Finite-size gap criteria for a 4-state chain with a matrix-product ground state

On an infinite chain with the states |0⟩, |1⟩, |2⟩, |3⟩, Ω has amplitudes ⋯A(s₁)A(s₂)⋯, where
A(0) = [[2,0], [0,0]]
A(1) = [[2,0], [0,−3]]
A(2) = [[0,1], [1,0]]
A(3) = [[0,1], [−3,0]]
In H = Σhᵢ, each h projects 2 adjacent sites on the kernel of their density matrix in Ω. Bound the bulk gap Δ.

All bounds are rounded outwards (lower ones down, upper ones up). The percentage width comes from the printed bounds, as does the factor after “at least”, which is rounded down.

The entries of A(s₁)A(s₂) give the 2-site states that occur in Ω:
(1,1): 4|00⟩ + 4|01⟩ + 4|10⟩ + 4|11⟩ + |22⟩ − 3|23⟩ + |32⟩ − 3|33⟩
(1,2): 2|02⟩ + 2|03⟩ + 2|12⟩ + 2|13⟩ − 3|21⟩ − 3|31⟩
(2,1): −3|12⟩ + 9|13⟩ + 2|20⟩ + 2|21⟩ − 6|30⟩ − 6|31⟩
(2,2): 9|11⟩ + |22⟩ + |23⟩ − 3|32⟩ − 3|33⟩
They span 4 of 16 dimensions. Products of length 1 span all 2×2 matrices and 2 sites have exactly 4 zero-energy states. So on any longer stretch those differ only by their end indices, and Ω is the infinite chain's only one. The range of h is the orthogonal complement, spanned by these vectors:
|00⟩ − |01⟩; |00⟩ − |10⟩; |00⟩ − |22⟩ + |23⟩; |00⟩ − |32⟩ + |33⟩; 2|22⟩ + |23⟩ + |32⟩; |00⟩ − 4|11⟩ + 2|22⟩ + |23⟩ − 5|32⟩ − 6|33⟩
|02⟩ − |03⟩; |20⟩ − |21⟩ − |30⟩ + |31⟩; |02⟩ + |03⟩ − |12⟩ − |13⟩ − |30⟩; |02⟩ + |12⟩ + |13⟩ − |20⟩ + |21⟩ + |31⟩; |12⟩ − |13⟩ − 2|30⟩; |12⟩ − |13⟩ + 2|20⟩ + |21⟩ − |31⟩

H² is H plus anticommutators, and only those of overlapping terms can be negative. Projectors obey {h₁,h₂} ≥ −c(h₁ + h₂), where c² is the largest eigenvalue x < 1 of h₁h₂. Its distinct blocks with such an x above 0:
On the 32 states connected to |000⟩ h₁ and h₂ have ranks 24 and 24; x = 0.206
On the 32 states connected to |002⟩ h₁ and h₂ have ranks 24 and 24; x = 0.201
So c ≤ 0.454: H² ≥ (1 − 2c)H gives Δ ≥ 0.092.

Finite-size criteria. Let εₘ be the least nonzero level of m consecutive terms. Here ε₂ ≥ 0.5464, so for weights wⱼ the translates of (Σwⱼhⱼ)² sum to at least ε₂(Σwⱼ)²H/2, by Cauchy–Schwarz. That sum counts the products of terms n apart with weight qₙ = Σwⱼwⱼ₊ₙ. Compared with q₁H², it lacks only products of commuting terms, which are ≥ 0, and h² = h bounds its excess.
Knabe's flat weights: w = (1, 1), q = (2, 1), so H² + H ≥ (2²/2)·0.5464H, and Δ ≥ 0.0928.

The transfer map E(X) = ΣA(s)XA(s)ᵀ is [[8,2], [10,9]] on X₁₁,X₂₂ and [[−6,−2], [−2,−6]] on X₁₂,X₂₁. From (x + 8)(x + 4)(x − 4)(x − 13) = 0 its top eigenvalue is λ = 13, with left eigenvector L = diag(2, 1) and right R = diag(2, 5). The next in modulus is −8, so the correlation length is 2.06.

One site has density matrix [[16,16,0,0], [16,61,0,0], [0,0,12,4], [0,0,4,28]]/117. A single mode Σₓe^(ikx)(Oₓ − ⟨O⟩)Ω is orthogonal to Ω, so Δ is at most its energy f/S, where f and S are the Fourier sums over all x of ⟨O₀†HOₓ⟩ and of the connected Cₓ = ⟨O₀†Oₓ⟩. Cₓ and S come from unrounded values. The 9 best distinct bounds from the |s⟩⟨t|, with k the best multiple of π/2 or π/3 for each O:
O | ⟨O⟩ | C₀, C₁, C₂ | f | k | S | Δ ≤
|0⟩⟨0| | 16/117 | 0.118, 0.0234, 0.00719 | 0.1670 + 0.005134 cos k | 0 | 0.1856 | 0.928
|0⟩⟨3| | 0 | 28/117, 0, 32/6591 | 0.3427 + 0.09527 cos k | π | 484/1755 | 0.898
|1⟩⟨0| | 16/117 | 0.118, 0.0234, 0.00719 | 0.154 − 0.00763 cos k | 0 | 0.186 | 0.787
|1⟩⟨1| | 61/117 | 0.250, 0.0365, 0.0112 | 0.3688 − 0.01427 cos k | 0 | 0.3551 | 0.999
|1⟩⟨2| | 0 | 4/39, −8/169, 0.0157 | 0.0863 − 0.0263 cos k | π | 0.248 | 0.455
|1⟩⟨3| | 0 | 28/117, −56/507, 458/6591 | 0.2013 − 0.006626 cos k | π | 0.8251 | 0.253
|2⟩⟨1| | 0 | 61/117, −8/169, 0.0157 | 0.785 + 0.0816 cos k | π | 0.666 | 1.06
|3⟩⟨0| | 0 | 16/117, 0, 32/6591 | 0.1903 + 0.06326 cos k | π | 304/1755 | 0.734
|3⟩⟨1| | 0 | 61/117, −56/507, 458/6591 | 0.6911 + 0.05891 cos k | π | 1.107 | 0.572
Optimizing a plane wave of one tensor B that replaces the A's on 1, 2, 3, 4 sites (12, 48, 192, 768 parameters, 3 s) gives Δ ≤ 0.1067, 0.1067, 0.1067, 0.1067 at k = π.

The lower bounds from each length follow. A semidefinite program also finds a γ for which H² − γH splits into positive m-term pieces and positive distant products, so Δ ≥ γ.
m | largest matrix | εₘ ≥ | Knabe | unknowns in the program | γ | seconds
2 | 32 | 0.5464 | 0.0928 | 42 | 0.1012 | 0.03
3 | 128 | 0.3647 | 0.0470 | 930 | 0.1050 | 0.7
4 | 512 | 0.2755 | 0.034 | – | not run | 0.3

So 0.1050 ≤ Δ ≤ 0.1067, a width of 1.6% of the upper bound. The level ε₄ exceeds Δ by a factor of at least 2.5.

Multiplying A(1) by t and rebuilding h gives these brackets, from γ on 3 terms and B on 3 sites:
t | correlation length | Δ
1/3 | 0.965 | 0.338 to 0.341
1/2 | 1.16 | 0.270 to 0.271
1 | 2.06 | 0.105 to 0.107
2 | 2.80 | 0.0152 to 0.0392
3 | 2.67 | 0 to 0.0326